Quantum Max Cut on a graph with 10 vertices and 18 edges

On 10 qubits, hᵢⱼ = (1 − SWAPᵢⱼ)/2 projects on a singlet. Bound the top eigenvalue λ of Σ hᵢⱼ over the 18 edges 1–2, 1–3, 1–4, 2–3, 2–4, 3–4, 4–5, 4–6, 4–7, 5–6, 5–7, 5–10, 6–7, 6–9, 7–8, 8–9, 8–10, 9–10.

Bounds are rounded outwards (lower ones down, upper ones up). Percentages come from the printed bounds, and the share of λ that the matching achieves is rounded down.

Any state's score bounds λ from below. A maximum cut, {1,4,7,9,10} | {2,3,5,6,8}, misses 1–4, 2–3, 4–7, 5–6, 9–10, and scores 13/2 as a product state. Singlets on the matching 1–4, 2–3, 5–10, 6–9, 7–8 leave 1/4 on the other edges, and score 5 + 13/4 = 8.25.

From above, a star of d edges has Σh ≤ (d+1)/2, so the positive parts of 2⟨h⟩ − 1 form a fractional matching. Its dual, yᵢ + yⱼ ≥ 1 with y = 1/2 on every vertex, gives λ ≤ (18 + 5)/2 = 11.5.

Squares of Hermitian operators are nonnegative, and expand by h² = h and {hᵢⱼ, hᵢₖ} = (hᵢⱼ + hᵢₖ − hⱼₖ)/2. Images are under the 36 symmetries generated by (5 6)(9 10), (6 7)(8 9), (2 3) and (1 2).
  (10 − 6(h₁,₄ + h₂,₄ + h₃,₄) − (h₄,₅ + h₄,₆ + h₄,₇))² ≤ 100 − 39(h₁,₄ + h₂,₄ + h₃,₄) − 9(h₄,₅ + h₄,₆ + h₄,₇) − 18(h₁,₂ + h₁,₃ + h₂,₃) − 0.5(h₅,₆ + h₅,₇ + h₆,₇) (non-edges dropped), weight 21
  (10 − 5(h₄,₅ + h₅,₁₀) − 4(h₅,₆ + h₅,₇))² = 100 − 42.5(h₄,₅ + h₅,₁₀) − 36(h₅,₆ + h₅,₇) − 10(h₄,₆ + h₄,₇ + h₆,₁₀ + h₇,₁₀) − 12.5h₄,₁₀ − 8h₆,₇, weight 10, 3 images
  (9 − 6h₅,₁₀ − 4(h₈,₁₀ + h₉,₁₀))² = 81 − 48h₅,₁₀ − 36(h₈,₁₀ + h₉,₁₀) − 12(h₅,₈ + h₅,₉) − 8h₈,₉, weight 8, 3 images
  (3 − 2(h₁,₂ + h₁,₃ + h₂,₃))² = 9 − 6(h₁,₂ + h₁,₃ + h₂,₃), weight 73
  (3 − 2(h₈,₉ + h₈,₁₀ + h₉,₁₀))² = 9 − 6(h₈,₉ + h₈,₁₀ + h₉,₁₀), weight 29
The weighted sum is ≥ 0, with constant 21×100 + 3×10×100 + 3×8×81 + 73×9 + 29×9 = 7962. Dropping non-edges, each coefficient of −h should reach 814:
  1–2, 1–3, 2–3: 21×18 + 73×6 = 816
  1–4, 2–4, 3–4: 21×39 = 819
  4–5, 4–6, 4–7: 21×9 + 10×42.5 + 2×10×10 = 814
  5–6, 5–7, 6–7: 21×0.5 + 2×10×36 + 10×8 = 810.5, short by 3.5 each
  5–10, 6–9, 7–8: 10×42.5 + 8×48 = 809, short by 5 each
  8–9, 8–10, 9–10: 8×8 + 2×8×36 + 29×6 = 814
Since h ≤ 1, λ ≤ (7962 + 25.5)/814 < 9.8127.

Diagonalization certifies 9.16055 ≤ λ ≤ 9.16056. Measured from the lower end, the stars are 26% off and these squares 7.1%. At level k of a hierarchy, a semidefinite program finds the best sum of squares of degree-k polynomials in Paulis or swaps:
  Pauli level 1 (10 moments): λ ≤ 10.7988, 18% off
  swap level 1 (69 moments): λ ≤ 9.2328, 0.79% off
  Pauli level 2 (69 moments): λ ≤ 9.1838, 0.25% off
  swap level 1 plus products of two edges (192 moments, 0.2 s): λ ≤ 9.16056, <0.001% off

Uncertified ⟨h⟩ at swap level 1 (in brackets, one of several top eigenstates, symmetrized), for one edge of each symmetry class: 0.50 (0.50) on 1–2, 0.47 (0.49) on 1–4, 0.36 (0.33) on 4–5, 0.44 (0.45) on 5–6, 0.84 (0.84) on 5–10, 0.46 (0.45) on 8–9. The relaxation puts 7.577 on the 21 pairs within {4…10}, where a total spin ≥ 1/2 allows (7 − 1)(7 + 3)/8 = 7.5. That constraint alone gives 9.2046, closing 39% of the gap.

Total spin 5 scores 0. For each lower total spin S, the top eigenvalue, and its bound from swap level 1 with ⟨hS²⟩ = S(S+1)⟨h⟩ imposed:
  S = 4, irrep [9,1], dimension 10 − 1 = 9: x/2 ≈ 3.550, where x³ − 10x² + 22x − 10 = 0; bound 3.551
  S = 3, irrep [8,2], dimension 45 − 10 = 35: 5.832; bound 5.975
  S = 2, irrep [7,3], dimension 120 − 45 = 75: 7.315; bound 7.705
  S = 1, irrep [6,4], dimension 210 − 120 = 90: 8.310; bound 8.814
  S = 0, irrep [5,5], dimension 252 − 210 = 42: x/2 ≈ 9.161, where x³ − 40x² + 507x − 2012 = 0; bound 9.194
Only S = 0 has a bound reaching λ.

By the printed squares alone, the matching achieves 8.25/9.8127 ≥ 84.0% of λ.